A ground-state bootstrap for a spin-½ chain with XIX, XXZ and ZXX terms

Each site n ∈ ℤ has a spin ½, with Pauli matrices Xₙ, Yₙ, Zₙ, and

H = Σₙ [−XₙXₙ₊₂ + XₙXₙ₊₁Zₙ₊₂ + ZₙXₙ₊₁Xₙ₊₂].

Without a trial state, bound ⟨XₙXₙ₊₁Zₙ₊₂⟩ and the energy per site, e, in every translation-invariant ground state.

Bounds are rounded outwards (lower ones down, upper ones up). Widths and percentages come from the printed bounds.

A ground state is stationary and no local operator A can lower its energy, so ⟨[H, A]⟩ = 0 and ⟨A†[H, A]⟩ ≥ 0. Here

[H, Xₙ] = 2i(Xₙ₋₂Xₙ₋₁Yₙ + YₙXₙ₊₁Xₙ₊₂),
[H, Yₙ] = 2i(−Xₙ₋₂Zₙ − ZₙXₙ₊₂ − Xₙ₋₂Xₙ₋₁Xₙ + Zₙ₋₂Xₙ₋₁Zₙ + Xₙ₋₁ZₙZₙ₊₁ + Zₙ₋₁ZₙXₙ₊₁ − XₙXₙ₊₁Xₙ₊₂ + ZₙXₙ₊₁Zₙ₊₂),
[H, Zₙ] = 2i(Xₙ₋₂Yₙ + YₙXₙ₊₂ − Zₙ₋₂Xₙ₋₁Yₙ − Xₙ₋₁YₙZₙ₊₁ − Zₙ₋₁YₙXₙ₊₁ − YₙXₙ₊₁Zₙ₊₂).

A semidefinite program over locally translation-invariant density matrices on four spins gives only ⟨XₙXₙ₊₁Zₙ₊₂⟩ ≤ 0.708. Each line adds one equation, or the real part of one inequality, rescaled and with its strings translated to the origin. It was picked for its gain and brevity, from up to 12 violated ones tried at that step. Its value at the previous optimum and the program's new bound follow.
- A = X₂ − 3X₁Z₂: ⟨3Z₁Z₂ − 15X₁X₃ + 3Z₁Z₃ + 25X₁X₂Z₃ + 10Z₁X₂X₃ − 3X₁Z₂X₄ + 3X₁X₂X₃X₄ + 3X₁X₂Y₃Y₄ + 3X₁Z₂X₃Z₄⟩ ≤ 0 (was 18.14), and now ⟨XₙXₙ₊₁Zₙ₊₂⟩ ≤ 0.525.
- A = X₁Y₂: ⟨Z₁Z₂ − X₁X₃ + Z₁Z₃ − X₁X₂Z₃ − X₁Z₂X₄ − X₁X₂X₃X₄ + X₁X₂Y₃Y₄ + X₁Z₂X₃Z₄⟩ = 0 (was −1.57), and now ⟨XₙXₙ₊₁Zₙ₊₂⟩ ≤ 0.434.
- A = X₂ − 2X₁Z₂: ⟨2Z₁Z₂ − 6X₁X₃ + 2Z₁Z₃ + 11X₁X₂Z₃ + 5Z₁X₂X₃ − 2X₁Z₂X₄ + 2X₁X₂X₃X₄ + 2X₁X₂Y₃Y₄ + 2X₁Z₂X₃Z₄⟩ ≤ 0 (was 0.53), and now ⟨XₙXₙ₊₁Zₙ₊₂⟩ ≤ 0.420.
- A = Y₁X₂: ⟨Z₁Z₂ − X₁X₃ + Z₁Z₃ − Z₁X₂X₃ − X₁Z₃X₄ − X₁X₂X₃X₄ + Y₁Y₂X₃X₄ + Z₁X₂Z₃X₄⟩ = 0 (was 0.30), and now ⟨XₙXₙ₊₁Zₙ₊₂⟩ ≤ 0.416.

Starting afresh from e ≤ 1.837:
- A = 2Y₂ − iZ₁X₂: ⟨10X₁X₃ − 13X₁X₂Z₃ − 4Y₁Y₂Z₃ − 15Z₁X₂X₃ − 4Z₁Y₂Y₃ + 4Z₁X₃X₄⟩ ≥ 0 (was −25.84), and now e ≤ 0.516.
- A = 2Y₂ + iZ₁X₂: ⟨10X₁X₃ − 13X₁X₂Z₃ + 4Y₁Y₂Z₃ − 15Z₁X₂X₃ + 4Z₁Y₂Y₃ − 4Z₁X₃X₄⟩ ≥ 0 (was −15.34), and now e ≤ 0.241.
- A = Y₂ − 3Y₁Z₂: ⟨3Z₁Z₂ − 41X₁X₃ + 3Z₁Z₃ + 30X₁X₂Z₃ + 15Z₁X₂X₃ + 3X₁Z₃X₄ + 3X₁X₂X₃X₄ + 3Y₁Y₂X₃X₄ − 3Z₁X₂Z₃X₄⟩ ≤ 0 (was 25.39), and now e ≤ 0.079.
The short conditions tried left ⟨XₙXₙ₊₁Zₙ₊₂⟩ ≥ −0.708 almost or wholly unchanged.

The state may be averaged over complex conjugation and over the Pauli strings that commute with H, which settles many equations. With the remaining ones that fit the window (for single strings A within it), and the inequalities of all A on k adjacent spins, the bounds are as follows. Widths are those of e, relative to the estimate |e| ≈ 1.59305 from the trial state below.

spins | k | equations | ⟨XₙXₙ₊₁Zₙ₊₂⟩ | e | width / |e| | time
3 | 1 | 0 | −1 to 1 | −2.237 to 0.001 | 140% | 0.03 s
4 | 2 | 2 | −0.708 to 0.405 | −2.001 to 0.001 | 126% | 0.08 s
5 | 3 | 4 | −0.566 to −0.034 | −1.638 to −0.525 | 70% | 0.2 s
6 | 4 | 18 | −0.546 to −0.165 | −1.6182 to −0.763 | 54% | 5 s

A matrix-product state of bond dimension 32 has ⟨XₙXₙ₊₁Zₙ₊₂⟩ = −0.4269 and proves e ≤ −1.59305. On six spins:

conditions | ⟨XₙXₙ₊₁Zₙ₊₂⟩
equations only | −0.549 to 0.547
equations, k = 1 | −0.549 to 0.494
equations, k = 2 | −0.549 to 0.324
equations, k = 3 | −0.549 to −0.060
equations, k = 4 | −0.546 to −0.165
e ≤ −1.59305 only | −0.491 to −0.390
equations, k = 4, e ≤ −1.59305 | −0.472 to −0.416

The interval from commutators, of width 0.381, is 3.8 times wider than the one from the trial energy, of width 0.101. On six spins positivity alone gives e ≥ −1.6188, and commutators raise that to −1.6182, closing about 2% of its gap to −1.59305. Without a trial state, the best bounds are −0.546 ≤ ⟨XₙXₙ₊₁Zₙ₊₂⟩ ≤ −0.165 and −1.6182 ≤ e ≤ −0.763. They come from the first table's row for six spins. The programs' certificates are not printed.